Bounds on the lowest ²Σ⁺ and ⁴Σ⁺ levels of LiHeH₂⁴⁺ (line, R = 0.8 bohr)

Three electrons move in the continuum around fixed nuclei: H(1), Li, He and H(2) lie on a line in that order, with spacing R, where R = 0.8. In atomic units Ĥ = h₁ + h₂ + h₃ + 1/r₁₂ + 1/r₁₃ + 1/r₂₃, with h = −∇²/2 − 1/r_H(1) − 3/r_Li − 2/r_He − 1/r_H(2). Energies omit the nuclear repulsion, 2/0.8 + 3/0.8 + 6/0.8 + 2/1.6 + 3/1.6 + 1/2.4 ≈ 17.292. The point group is C∞v, of whose rotations about the z axis only multiples of 45° are used to sort the states. In each of the sectors ²Σ⁺ (totally symmetric) and ⁴Σ⁺, the levels are E₀ ≤ E₁ ≤ …, with each multiplet counted once. Enclose E₀.

Bounds are rounded outwards (lower ones and ρ down, upper ones up). Percentage gaps come from the printed numbers.

The simplest bound unites the centres. With the hydrogen-like g_A = −∇²/2 − 7/r_A, h = (1/7)g_H(1) + (3/7)g_Li + (2/7)g_He + (1/7)g_H(2), so dropping the repulsion and filling each g's shells gives at least −55.125 for doublets (1s² 2s) and −36.75 for quartets (1s 2s 2p). The states of h below −1.14 are counted by the eigenvalues above 1 of its Birman–Schwinger kernel. Expanding that in 2024 Sturmians, with a bound on the rest, shows that eigenvalue number 31 is at most 0.977, so there are only 30: 10×σ + 6×π + 3×δ + φ. Gaussian orbitals |i⟩ approximate those, and 3×σ + 2×π more allow for correlation. Bounds on their residuals prove h ≥ Σ eᵢ|i⟩⟨i| − 1.14(1 − P), where P projects on all 37. These are the main ones used below, with their radius about the centre of charge, their mean inverse distance from each kind of centre (which shows where they sit) and their e:

orbital | √⟨r²⟩ | ⟨1/r_H(1)⟩ | ⟨1/r_Li⟩ | ⟨1/r_He⟩ | ⟨1/r_H(2)⟩ | e
1σ | 0.602 | 1.11 | 2.89 | 1.56 | 0.72 | −9.019
2σ | 0.909 | 0.91 | 1.43 | 2.05 | 1.20 | −6.060
1π | 1.16 | 0.76 | 1.08 | 0.99 | 0.66 | −4.086
3σ | 1.46 | 1.27 | 1.10 | 0.82 | 0.78 | −3.926
4σ | 1.6 | 0.62 | 0.90 | 0.80 | 1.00 | −3.040
5σ | 1.8 | 0.75 | 0.74 | 0.99 | 0.69 | −2.846
1δ | 1.9 | 0.52 | 0.62 | 0.60 | 0.50 | −2.295
6σ | 2.8 | 0.57 | 0.56 | 0.44 | 0.38 | −1.946
1φ | 3.0 | 0.36 | 0.39 | 0.39 | 0.35 | −1.421

Without repulsion a configuration has its bare energy, the sum of its e. Bazley's projection restores part of the repulsion: by Cauchy–Schwarz, 1/r₁₂ is at least the operator that is (Q r₁₂ Q)⁻¹ on a set Q of orbital pairs and 0 elsewhere. One use of it is to split Ĥ into pairs, as half the sum of hᵢ + hⱼ + 2/rᵢⱼ. Each term is then above −13.255 (³Σ⁺) as a triplet and −14.977 (¹Σ⁺) as a singlet. That gives (3/4)(−13.255 − 14.977) ≥ −21.174 for doublets, which have on average 3/2 pairs of each kind, and (3/2)(−13.255) ≥ −19.883 for quartets, whose three pairs are all triplets. With the three projected repulsions kept together, a state with an electron outside P is only known to lie above the other two electrons' bound plus that electron's −1.14. That is a ceiling on the bounds, at −16.434 − 1.14 = −17.574 for doublets and −14.147 − 1.14 = −15.287 for quartets. With all pairs in Q, the sectors with the lowest bounds are:

sector | lowest configuration | bare | configurations | E₀ ≥
²Σ⁺ | (1σ)² 2σ | −9.019 − 9.019 − 6.060 = −24.098 | 1933 | −20.482
²Π | (1σ)² 1π | −9.019 − 9.019 − 4.086 = −22.124 | 2816 | −18.802
²Δ | (1σ)² 1δ | −9.019 − 9.019 − 2.295 = −20.333 | 2081 | −17.676
²Φ | (1σ)² 1φ | −9.019 − 9.019 − 1.421 = −19.459 | 1402 | ceiling
⁴Σ⁺ | 1σ 2σ 3σ | −9.019 − 6.060 − 3.926 = −19.005 | 797 | −16.677
⁴Π | 1σ 2σ 1π | −9.019 − 6.060 − 4.086 = −19.165 | 1313 | −16.628
⁴Δ | 1σ 2σ 1δ | −9.019 − 6.060 − 2.295 = −17.374 | 955 | −15.411
⁴Σ⁻ | 1σ (1π)² | −9.019 − 4.086 − 4.086 = −17.191 | 667 | ceiling
⁴Φ | 1σ 2σ 1φ | −9.019 − 6.060 − 1.421 = −16.500 | 634 | ceiling

The next bare energies in ²Σ⁺ are (1σ)² 3σ at −21.964, 1σ (2σ)² at −21.139 and (1σ)² 4σ at −21.078. The next bare energies in ⁴Σ⁺ are 1σ 2σ 4σ at −18.119, 1σ 2σ 5σ at −17.925 and 1σ 2σ 6σ at −17.025. With Q limited to pairs of the lowest orbitals (48 s in all), the ceiling and the first two levels' bounds are:

orbitals | ²Σ⁺ ceiling | E₀ ≥ | E₁ ≥ | ⁴Σ⁺ ceiling | E₀ ≥ | E₁ ≥
2 | −17.761 | −20.828 | −20.548 | −15.372 | −18.159 | −17.273
4 | −17.750 | −20.817 | −20.537 | −15.372 | −18.159 | −17.273
5 | −17.710 | −20.751 | −19.611 | −15.345 | −17.246 | −17.052
7 | −17.692 | −20.685 | −19.028 | −15.326 | −16.794 | −16.133
13 | −17.687 | −20.674 | −19.019 | −15.324 | −16.790 | −16.131
18 | −17.675 | −20.653 | −18.984 | −15.318 | −16.761 | −15.990
30 | −17.667 | −20.637 | −18.967 | −15.314 | −16.749 | −15.982
32 | −17.654 | −20.584 | −18.937 | −15.298 | −16.712 | −15.941
37 | −17.574 | −20.482 | −18.825 | −15.287 | −16.677 | −15.920

For a normalized ψ of K symmetrized correlated Gaussians, λ = ⟨Ĥ⟩ is an upper bound and r = (Ĥ − λ)ψ is the residual. If λ < ρ ≤ E₁, then (Ĥ − E₀)(Ĥ − ρ) ≥ 0, which gives Temple's E₀ ≥ λ − ‖r‖²/(ρ − λ). Even with half its kinetic energy, h is certified to stay above −14.2. So with T the electrons' kinetic energy and any s > 0, Ĥ + c ≥ (T + s)/2 for c = 42.6 + s/2. Dividing the product by Ĥ + c discounts the residual's short wavelengths, and gives the weighted bound E₀ ≥ λ − μ(ρ + c)/(ρ − λ) for a certified μ ≥ 2⟨r|(T + s)⁻¹|r⟩. Both norms are rounded up far enough to cover the rounding of λ.

²Σ⁺ has ρ = −18.825, s = 10 and c = 47.6:

K | λ | ‖r‖² | μ | Temple's bound | weighted bound | seconds
4 | −19.833 | 38.6 | 0.521 | −58.2 | −34.706 | 0.3
8 | −20.066 | 34.5 | 0.332 | −47.9 | −27.765 | 0.7
16 | −20.192 | 24.5 | 0.151 | −38.2 | −23.371 | 1.7
32 | −20.257 | 15.8 | 0.0605 | −31.3 | −21.473 | 4.9
64 | −20.279 | 9.47 | 0.0188 | −26.80 | −20.652 | 17
128 | −20.286 | 4.91 | 0.00514 | −23.65 | −20.388 | 58
256 | −20.2881 | 2.60 | 0.00116 | −22.07 | −20.3110 | 200

In the last row ρ − λ = 1.4631, so the weighted bound subtracts 0.00116·28.775/1.4631 ≤ 0.0229.

⁴Σ⁺ has ρ = −15.92, s = 10 and c = 47.6:

K | λ | ‖r‖² | μ | Temple's bound | weighted bound | seconds
4 | −16.146 | 35.6 | 0.524 | −173.7 | −89.599 | 0.4
8 | −16.361 | 27.1 | 0.329 | −77.9 | −39.996 | 0.9
16 | −16.514 | 23.2 | 0.173 | −55.6 | −25.741 | 2.1
32 | −16.587 | 14.1 | 0.0672 | −37.8 | −19.779 | 4.3
64 | −16.615 | 7.81 | 0.0200 | −27.9 | −17.527 | 16
128 | −16.623 | 4.63 | 0.00525 | −23.21 | −16.860 | 56
256 | −16.6259 | 2.47 | 0.00111 | −20.13 | −16.6758 | 220

In the last row ρ − λ = 0.7059, so the weighted bound subtracts 0.00111·31.68/0.7059 ≤ 0.0499.

Here are the lower bounds together. In brackets is each one's gap to the best upper bound, relative to the ionization energy (the ion's ground energy, from a separate trial function, less this level's upper bound: −16.315 + 20.288 = 3.973 for ²Σ⁺) and the mean electron repulsion (2.250 for ⁴Σ⁺).

method | ²Σ⁺ | ⁴Σ⁺
united centres | −55.125 (877%) | −36.75 (894%)
bare | −24.098 (96%) | −19.005 (106%)
pairs | −21.174 (22%) | −19.883 (145%)
Bazley, 37 orbitals | −20.482 (4.9%) | −16.677 (2.3%)
Temple | −22.07 (45%) | −20.13 (156%)
weighted | −20.3110 (0.58%) | −16.6758 (2.2%)
E₀ ∈ | [−20.3110, −20.2881] | [−16.6758, −16.6259]

⁴Σ⁺ − ²Σ⁺ is in [3.6123, 3.6851], and the first row whose bound on ⁴Σ⁺ proves that order is "bare". Adding at least 17.291 for the centres puts ²Σ⁺ above −3.020, at least 6.202 above separated ground-state Li⁺ + He⁺ + H⁺ + H⁺ (at most −(3 − 5/16)² − 2 ≤ −9.222, by a screened 1s² trial function). Adding at least 17.291 for the centres puts ⁴Σ⁺ above 0.615, at least 7.615 above separated ground-state Li²⁺ + He⁺ + H + H⁺ (−9/2 − 2 − 1/2 = −7). The lowest doublet is ²Σ⁺, as the same methods give ²Π ≥ −18.802, ²Δ ≥ −17.676 and at least −17.574 in every other sector. With only ⁴Π ≥ −16.628 from Bazley's projection, this does not prove ⁴Σ⁺ to be the lowest quartet. The last trial functions have these means, which are not bounds (Σ runs over the electrons or their pairs, and equivalent centres are averaged):

state | kinetic energy | r₁₂ | Σ1/rᵢⱼ | Σ1/r_H(1) | Σ1/r_Li | Σ1/r_He | Σ1/r_H(2)
²Σ⁺ | 11.224 | 1.12 | 3.528 | 3.085 | 6.520 | 4.830 | 2.736
⁴Σ⁺ | 10.582 | 1.64 | 2.250 | 3.119 | 5.112 | 4.169 | 2.663